The third electron miniband of a nonpolar GaN/AlGaN superlattice with eight layers in 7.8 nm

At zero in-plane momentum, an electron's envelope u(z) has H = −(d/dz) p (d/dz) + V, with p = (38.1/m) meV nm² for a relative mass m. These model layers repeat without end:

layer | material | d (nm) | V (meV) | m
1 | Al0.5Ga0.5N | 0.8 | 850 | 0.26
2 | GaN | 1.2 | 0 | 0.2
3 | Al0.5Ga0.5N | 0.8 | 850 | 0.26
4 | GaN | 1.5 | 0 | 0.2
5 | Al0.5Ga0.5N | 0.5 | 850 | 0.26
6 | GaN | 1.2 | 0 | 0.2
7 | Al0.5Ga0.5N | 0.8 | 850 | 0.26
8 | GaN | 1 | 0 | 0.2

Enclose miniband 3 for all Bloch vectors, in meV.

All bounds are rounded outwards (lower ones down, upper ones up). Widths, gaps and percentages come from the printed bounds.

A free (Neumann) cut lets u jump, so it can only lower the levels. A hard (Dirichlet) one forces u = 0, and can only raise them. Neither leaves any dependence on the Bloch vector. Cutting all eight interfaces leaves boxes with levels V + p(jπ/d)², from j = 0 if free and j = 1 if hard. Here p ≈ 146.538, 190.50, 146.538, 190.50, 146.538, 190.50, 146.538, 190.50 and pπ²/d² ≈ 2259.8, 1305.7, 2259.8, 835.63, 5785.1, 1305.7, 2259.8, 1880.2. Rounded outwards, the free levels start 0, 0, 0, 0 and the hard ones 836, 1306, 1306, 1881.

Cutting through the middles of layers 1, 3, 5 and 7 leaves four wells.

between layers | lowest free levels ≥ | lowest hard levels ≤
1 and 3 | 266.7, 1032.0 | 472.7, 1922.4
3 and 5 | 192.4, 842.2 | 393.6, 1596.4
5 and 7 | 238.3, 1056.8 | 530.0, 2159.0
7 and 1 | 311.5 | 585.3

Sorted, these put miniband 3 in [266.7, 530.0] and miniband 4 above 311.5, which doesn't separate them.

Each level is certified by a count. A layer's solution with end values u and w gives ⟨H − E⟩ = a(u² + w²) − 2buw, where q = √(|E − V|/p), a = pq cot qd and b = pq/sin qd (hyperbolic if E < V). Adding these forms gives an exact Schur complement, a cyclic matrix in which neighbouring interfaces couple by −b (the last by +b if u is antiperiodic). So the levels below E number Σ ⌊qd/π⌋, over layers with E > V, plus that matrix's negative pivots (Wittrick–Williams).

By Floquet theory the bottom of miniband 3 is the third periodic level. At E = 361.5, with p and q unrounded in the later columns:

layer | E − V | q | qd | a | b
1 | −488.5 | 1.8258 | 1.461 | 298.015 | 131.260
2 | 361.5 | 1.3775 | 1.653 | −21.636 | 263.313
3 | −488.5 | 1.8258 | 1.461 | 298.015 | 131.260
4 | 361.5 | 1.3775 | 2.066 | −141.841 | 298.303
5 | −488.5 | 1.8258 | 0.913 | 370.302 | 256.006
6 | 361.5 | 1.3775 | 1.653 | −21.636 | 263.313
7 | −488.5 | 1.8258 | 1.461 | 298.015 | 131.260
8 | 361.5 | 1.3775 | 1.378 | 51.354 | 267.400

From the interface before layer 1, the diagonal is 349.369, 276.379, 276.379, 156.174, 228.461, 348.666, 276.379, 349.369 and the corner entry −267.400. These rounded entries have pivots 349, 227, −29.0, 751, 110, −247, 557, 0.17, of the same signs as the exact ones, so the count is 0 + 2 = 2 and the bottom is above 361.5.

The top of miniband 3 is the third antiperiodic level. At E = 414:

layer | E − V | q | qd | a | b
1 | −436 | 1.7249 | 1.380 | 286.929 | 135.785
2 | 414 | 1.4742 | 1.769 | −56.410 | 286.442
3 | −436 | 1.7249 | 1.380 | 286.929 | 135.785
4 | 414 | 1.4742 | 2.211 | −209.304 | 350.250
5 | −436 | 1.7249 | 0.862 | 362.378 | 259.667
6 | 414 | 1.4742 | 1.769 | −56.410 | 286.442
7 | −436 | 1.7249 | 1.380 | 286.929 | 135.785
8 | 414 | 1.4742 | 1.474 | 27.216 | 282.148

From the interface before layer 1, the diagonal is 314.145, 230.519, 230.519, 77.625, 153.074, 305.968, 230.519, 314.145 and the corner entry 282.148. These rounded entries have pivots 314, 172, −247, 152, −653, 409, 30.1, −1.9, of the same signs as the exact ones, so the count is 0 + 3 = 3 and the top is below 414.

Bisecting on the same count gives the levels for each choice of cut:

cut at | bottom ≥ | top ≤ | excess over the last row's width | time
every interface | 0 | 1306 | 2393% | –
every barrier | 266.7 | 530.0 | 403% | 0.5 s
middle of layer 1 only | 345.1 | 429.3 | 61% | 92 ms on average
middle of layer 2 only | 343 | 465 | 133% | –
middle of layer 3 only | 360.1 | 414.3 | 3.5% | –
middle of layer 4 only | 346 | 475 | 146% | –
middle of layer 5 only | 336.9 | 415.0 | 49% | –
middle of layer 6 only | 345 | 455 | 110% | –
middle of layer 7 only | 360.6 | 451.2 | 73% | –
middle of layer 8 only | 353.3 | 416.6 | 21% | –
no cut | 361.53 | 413.92 | – | 0.1 s

The free cut in layer 5 loses about 25 at the bottom. Adding γu² just after it and subtracting γu² just before it changes nothing in the uncut crystal, but makes the bound 357.55 at γ = 570, 361.52 at γ = 1100 and 359.96 at γ = 2300 meV nm. These γ are chosen from the uncut crystal's edge state, as about half, once and twice its p(du/dz)/u ≈ 1134 there.

With no cut, the bottom is also at most 361.54 and the top at least 413.91, so the width lies in [52.37, 52.39]. Miniband 2 ends in [336.96, 336.97], so the gap below lies in [24.56, 24.58]. Miniband 4 starts in [476.14, 476.15], so the gap above lies in [62.22, 62.24].